Bounds along a uniform stretch of Li₂H₂⁶⁺ (60° rhombus)

Two electrons move in the continuum around fixed nuclei: H(1), Li(1), H(2) and Li(2) go round a rhombus of side R, whose angle at H(1) is 60°. In atomic units Ĥ = h₁ + h₂ + 1/r₁₂ + 21.5773…/R, with h = −∇²/2 − 1/r_H(1) − 3/r_Li(1) − 1/r_H(2) − 3/r_Li(2), and the last term of Ĥ is the Coulomb energy among the centres. The point group is D2h, with H(1) at (0.87, 0, 0)R, Li(1) at (0, 0.50, 0)R, H(2) at (−0.87, 0, 0)R and Li(2) at (0, −0.50, 0)R. Enclose the lowest singlet and triplet at R = 0.8, 1.25 and 2, and the two-electron levels between those sizes.

Bounds are rounded outwards (lower ones down, upper ones up), with a²L rounded down and the tangents' coefficients up. Gaps come from the printed numbers.

Certified lower bounds on the lowest few levels of h are:

R | 1ag | 1b₂u | 1b₃u | 2ag | 1b₁u
0.8 | −11.791 | −8.470 | −6.477 | −4.763 | −5.629
1.25 | −9.071 | −7.855 | −5.289 | −4.355 | −4.655
2 | −7.132 | −6.918 | −4.018 | −4.012 | −3.645

The electrons' repulsion is positive, so filling those levels gives a lower bound, called bare. Bazley's bound restores part of the repulsion, by the Cauchy–Schwarz inequality 1/r₁₂ ≥ (Q r₁₂ Q)⁻¹ on a set Q of orbital pairs. Correlated Gaussians give the upper bound. If that lies below Bazley's bound ρ on the next level of the same symmetry (or a later one, if several are treated together), their residual, weighted by the inverse kinetic energy, gives a third lower bound (Temple and Lehmann). The lowest singlet has no node and so is totally symmetric, while for other spins the lower bounds are taken over every symmetry and Gaussians are tried in the likeliest. The leading configurations' weights are uncertified. These first tables omit the Coulomb energy among the centres, and give in brackets the gap to the upper bound as a share of the trial function's mean electron repulsion W.

R | lowest singlet found | W | bare | Bazley | ρ | best enclosure
0.8 | ¹Ag (1ag)² 98% | 1.649 | −23.582 | −21.920 (5.2%) | −15.657 | [−21.8339488, −21.8339131] (0.0022%)
1.25 | ¹Ag (1ag)² 95%, (1b₂u)² 3% | 1.140 | −18.142 | −16.926 (4.9%) | −14.426 | [−16.8705721, −16.8704934] (0.0069%)
2 | ¹Ag (1ag)² 67%, (1b₂u)² 32% | 0.554 | −14.264 | −13.572 (1.8%) | −12.458 | [−13.5622901, −13.5622303] (0.011%)

R | lowest triplet found | W | bare | Bazley | ρ | best enclosure
0.8 | ³B₂u 1ag 1b₂u over 99% | 1.117 | −20.261 | −19.138 (1.9%) | −14.671 | [−19.1169373, −19.1168888] (0.0043%)
1.25 | ³B₂u 1ag 1b₂u over 99% | 0.817 | −16.926 | −16.106 (1.5%) | −11.76 | [−16.0935884, −16.0935605] (0.0034%)
2 | ³B₂u 1ag 1b₂u over 99% | 0.519 | −14.050 | −13.529 (1.1%) | −10.283 | [−13.52321502, −13.52320606] (0.0017%)

R | triplet − singlet with Bazley's bounds | with the best
0.8 | [2.6959131, 2.8031112] | [2.7169758, 2.7170600]
1.25 | [0.7644934, 0.8324395] | [0.7769050, 0.7770116]
2 | [0.0332303, 0.04879394] | [0.03901528, 0.03908404]

Scaling lengths by R turns R²Ĥ into a kinetic energy plus R times a fixed potential, so for the total energy R²E is concave. At each size a, adding the centres' unrounded energy gives totals L ≤ E ≤ U. Chords of a²L bound R²E from below, and the trial function, of kinetic energy T, gives the tangent a²T + a(U − T)R from above. U is raised by 0.0001, which covers the rounding of T for R ≥ a/2.

a | singlet [L, U] | T | a²L | tangent | halfway to the next size
0.8 | [5.1377, 5.1379] | 9.0799 | 3.2881 | 5.8112 − 3.1536R | E(1.025) ∈ [1.85, 2.46]
1.25 | [0.3913, 0.3915] | 7.5667 | 0.6114 | 11.8230 − 8.9690R | E(1.625) ∈ [−1.99, −1.04]
2 | [−2.7737, −2.7734] | 8.6582 | −11.0948 | 34.6328 − 22.8632R | —

a | triplet [L, U] | T | a²L | tangent | halfway to the next size
0.8 | [7.8547, 7.8549] | 11.9906 | 5.0270 | 7.6740 − 3.3085R | E(1.025) ∈ [3.26, 4.05]
1.25 | [1.1682, 1.1685] | 9.8014 | 1.8253 | 15.3147 − 10.7911R | E(1.625) ∈ [−1.73, −0.84]
2 | [−2.7346, −2.7344] | 8.9892 | −10.9384 | 35.9568 − 23.4472R | —